Effective mass along ∇x from the ground state's density, in a hexagonal lattice with space group P31m

In the infinite continuum, H = −∇² + (∇²√ρ)/√ρ has ground state √ρ, where

ρ = 1 − 0.2 C₁ + 0.15 C₂
C₁ = [cos x + cos y + cos(x − y)] cos z
C₂ = sin(2x − y + z) − sin(x − 2y − z) − sin(x + y − z)

The coordinates are the phases of the reciprocal basis vectors, in which ∇² = ∂x² + ∂x∂y + ∂y² + 0.5∂z². For small k along ∇x the lowest band is φ|k|². Bound φ = m/m*, which is also a mean-field condensate's superfluid fraction at this density.

Bounds and percentage ranges are rounded outwards (lower limits down, upper ones up). Percentages come from the printed numbers.

For periodic u, the state √ρ exp(iκ(x + u)) has energy κ²J, where J = ⟨ρ|∇(x + u)|²⟩ is a mean over the cell. The best u is exact to order κ², so φ = min J. Subdividing the cell proves 0.24 ≤ ρ ≤ 1.76, so φ ≥ 0.24. By Cauchy–Schwarz, any conserved current also gives a lower bound. A uniform one gives φ ≥ 1/⟨1/ρ⟩ ≥ 0.92. At fixed x, ρ averages to 1, so no u(x) improves on φ ≤ 1.

Any u has a residual r = ∇·ρ∇(x + u), and correcting it would lower J by exactly ⟨r (−∇·ρ∇)⁻¹ r⟩. Replacing ρ there by its extremes puts the minimum between J − R/0.24 and J − R/1.76, where R = ⟨r (−∇²)⁻¹ r⟩. These 34 waves are needed, with −∇²f = tf:

wave | t | mean square
f₁ = sin x cos z | 1.5 | 1/4
f₂ = sin(y − z) + sin(x − y + z) | 1.5 | 1
f₃ = sin(y + z) + sin(x − y − z) | 1.5 | 1
f₄ = cos(2x − y + z) − cos(x + y − z) | 3.5 | 1
f₅ = sin x | 1 | 1/2
f₆ = cos y − cos(x − y) | 1 | 1
f₇ = sin y + sin(x − y) | 1 | 1
f₈ = sin(2x − y) + sin(x + y) | 3 | 1
f₉ = sin x sin 2z | 3 | 1/4
f₁₀ = sin x cos 2z | 3 | 1/4
f₁₁ = cos(y − 2z) − cos(x − y + 2z) | 3 | 1
f₁₂ = sin(y − 2z) + sin(x − y + 2z) | 3 | 1
f₁₃ = cos(y + 2z) − cos(x − y − 2z) | 3 | 1
f₁₄ = sin(y + 2z) + sin(x − y − 2z) | 3 | 1
f₁₅ = sin 2x | 4 | 1/2
f₁₆ = cos 2y − cos(2x − 2y) | 4 | 1
f₁₇ = sin 2y + sin(2x − 2y) | 4 | 1
f₁₈ = sin(2x − y + 2z) + sin(x + y − 2z) | 5 | 1
f₁₉ = sin(2x − y − 2z) + sin(x + y + 2z) | 5 | 1
f₂₀ = sin 2x sin 2z | 6 | 1/4
f₂₁ = sin 2x cos 2z | 6 | 1/4
f₂₂ = cos(2y − 2z) − cos(2x − 2y + 2z) | 6 | 1
f₂₃ = sin(2y − 2z) + sin(2x − 2y + 2z) | 6 | 1
f₂₄ = cos(2y + 2z) − cos(2x − 2y − 2z) | 6 | 1
f₂₅ = sin(2y + 2z) + sin(2x − 2y − 2z) | 6 | 1
f₂₆ = cos(3x − y) − cos(2x + y) | 7 | 1
f₂₇ = cos(3x − 2y) − cos(x + 2y) | 7 | 1
f₂₈ = cos(2x − 3y) − cos(x − 3y) | 7 | 1
f₂₉ = sin 3x | 9 | 1/2
f₃₀ = cos(3x − y + 2z) − cos(2x + y − 2z) | 9 | 1
f₃₁ = cos(3x − 2y + 2z) − cos(x + 2y − 2z) | 9 | 1
f₃₂ = sin 3y + sin(3x − 3y) | 9 | 1
f₃₃ = cos(2x − 3y − 2z) − cos(x − 3y − 2z) | 9 | 1
f₃₄ = sin(4x − 2y + 2z) + sin(2x + 2y − 2z) | 14 | 1

∇x·∇C₁ = −f₁ − 0.25 f₂ − 0.25 f₃ and ∇x·∇C₂ = 1.5 f₄. So u = 0 has r = 0.2 f₁ + 0.05 f₂ + 0.05 f₃ + 0.225 f₄ and R = 0.2²×(1/4)/1.5 + 0.05²×1/1.5 + 0.05²×1/1.5 + 0.225²×1/3.5 ≈ 0.02446, giving 0.898 ≤ φ ≤ 0.987, which gains nothing from below. Next vary u in f₁, f₂, f₃ and f₄.

−∇·(C₁∇f₁) = (1/8) f₇ + (3/8) f₈ + (3/16) f₁₂ + (3/16) f₁₄ + (1/2) f₁₅ + (5/16) f₁₈ + (5/16) f₁₉ + (3/4) f₂₁
−∇·(C₂∇f₁) = (1/8) f₆ − (1/8) f₁₁ − (1/4) f₁₆ − (1/2) f₂₄ − (5/8) f₂₆ − (7/8) f₃₀
−∇·(C₁∇f₂) = (1/4) f₅ − (1/8) f₇ + (3/8) f₈ + (3/4) f₁₀ − (3/8) f₁₂ + (1/2) f₁₇ + (5/8) f₁₈ + (3/4) f₂₃
−∇·(C₂∇f₂) = −(1/4) f₁₃ − f₂₂ + (5/4) f₂₈ − (7/4) f₃₁
−∇·(C₁∇f₃) = (1/4) f₅ − (1/8) f₇ + (3/8) f₈ + (3/4) f₁₀ − (3/8) f₁₄ + (1/2) f₁₇ + (5/8) f₁₉ + (3/4) f₂₅
−∇·(C₂∇f₃) = (1/4) f₆ − (1/2) f₉ − (1/2) f₁₆ + 2 f₂₀ − (5/4) f₂₇ + (7/4) f₃₃
−∇·(C₁∇f₄) = −(3/8) f₆ − (5/4) f₉ − (5/8) f₁₁ − (3/4) f₁₆ − 2 f₂₀ − f₂₂ + (9/8) f₂₆ + (9/8) f₂₇ + (11/8) f₃₀ + (11/8) f₃₁
−∇·(C₂∇f₄) = (5/4) f₁₉ − (9/2) f₂₉ − (9/4) f₃₂ + (7/2) f₃₄

With coefficients c₁, c₂, c₃ and c₄, J = 1 − 0.1 c₁ − 0.1 c₂ − 0.1 c₃ − 0.45 c₄ + 0.375 c₁² + 1.5 c₂² + 1.5 c₃² + 3.5 c₄². Near its minimum, u = 0.13 f₁ + 0.03 f₂ + 0.03 f₃ + 0.06 f₄ has J ≈ 0.97564 and
r = 0.005 f₁ + 0.005 f₂ + 0.005 f₃ + 0.015 f₄ + 0.003 f₅ − 0.0080625 f₆ + 0.00175 f₇ + 0.01425 f₈ − 0.01275 f₉ + 0.009 f₁₀ − 0.0050625 f₁₁ + 0.002625 f₁₂ + 0.001125 f₁₃ + 0.002625 f₁₄ + 0.013 f₁₅ − 0.001875 f₁₆ + 0.006 f₁₇ + 0.011875 f₁₈ + 0.000625 f₁₉ − 0.033 f₂₀ + 0.0195 f₂₁ − 0.0075 f₂₂ + 0.0045 f₂₃ + 0.00975 f₂₄ + 0.0045 f₂₅ + 0.0256875 f₂₆ + 0.019125 f₂₇ − 0.005625 f₂₈ + 0.0405 f₂₉ + 0.0335625 f₃₀ + 0.024375 f₃₁ + 0.02025 f₃₂ − 0.007875 f₃₃ − 0.0315 f₃₄.
Then R ≈ 0.000985 (its largest parts being 13% from f₃₀, 9.6% from f₂₆ and 9.3% from f₂₉), so 0.9715 ≤ φ ≤ 0.9751. The best u has the symmetry of ∇x·∇ρ, and all such waves up to a cutoff give:

symmetrized waves in u | J ≤ | φ ≥ | φ ≤ | width/(1 − φ) | time
21 with t ≤ 3.5 | 0.9754 | 0.9719 | 0.9749 | 12% | 1 ms
52 with t ≤ 7 | 0.9750 | 0.9728 | 0.9747 | 7.4% | 1 ms
123 with t ≤ 11.5 | 0.97455 | 0.97401 | 0.97448 | 1.8% | 2 ms
276 with t ≤ 19.5 | 0.974416 | 0.974362 | 0.974409 | 0.18% | 5 ms

So 1.026263 ≤ m*/m ≤ 1.026313. Second order in ρ − 1 gives 1 − 0.02446, which is provably too high, by 4.4% to 4.6% of 1 − φ. Along ∇z, φ lies in [0.9845, 0.9846], so that direction is lighter.

Changing the modulation gives:

ρ | second order | certified φ
1 − 0.1 C₁ + 0.075 C₂ | 0.9939 | [0.9938, 0.9939]
1 + 0.15 C₂ | 0.9855 | [0.9852, 0.9853]
1 − 0.2 C₁ | 0.9900 | [0.9897, 0.9898]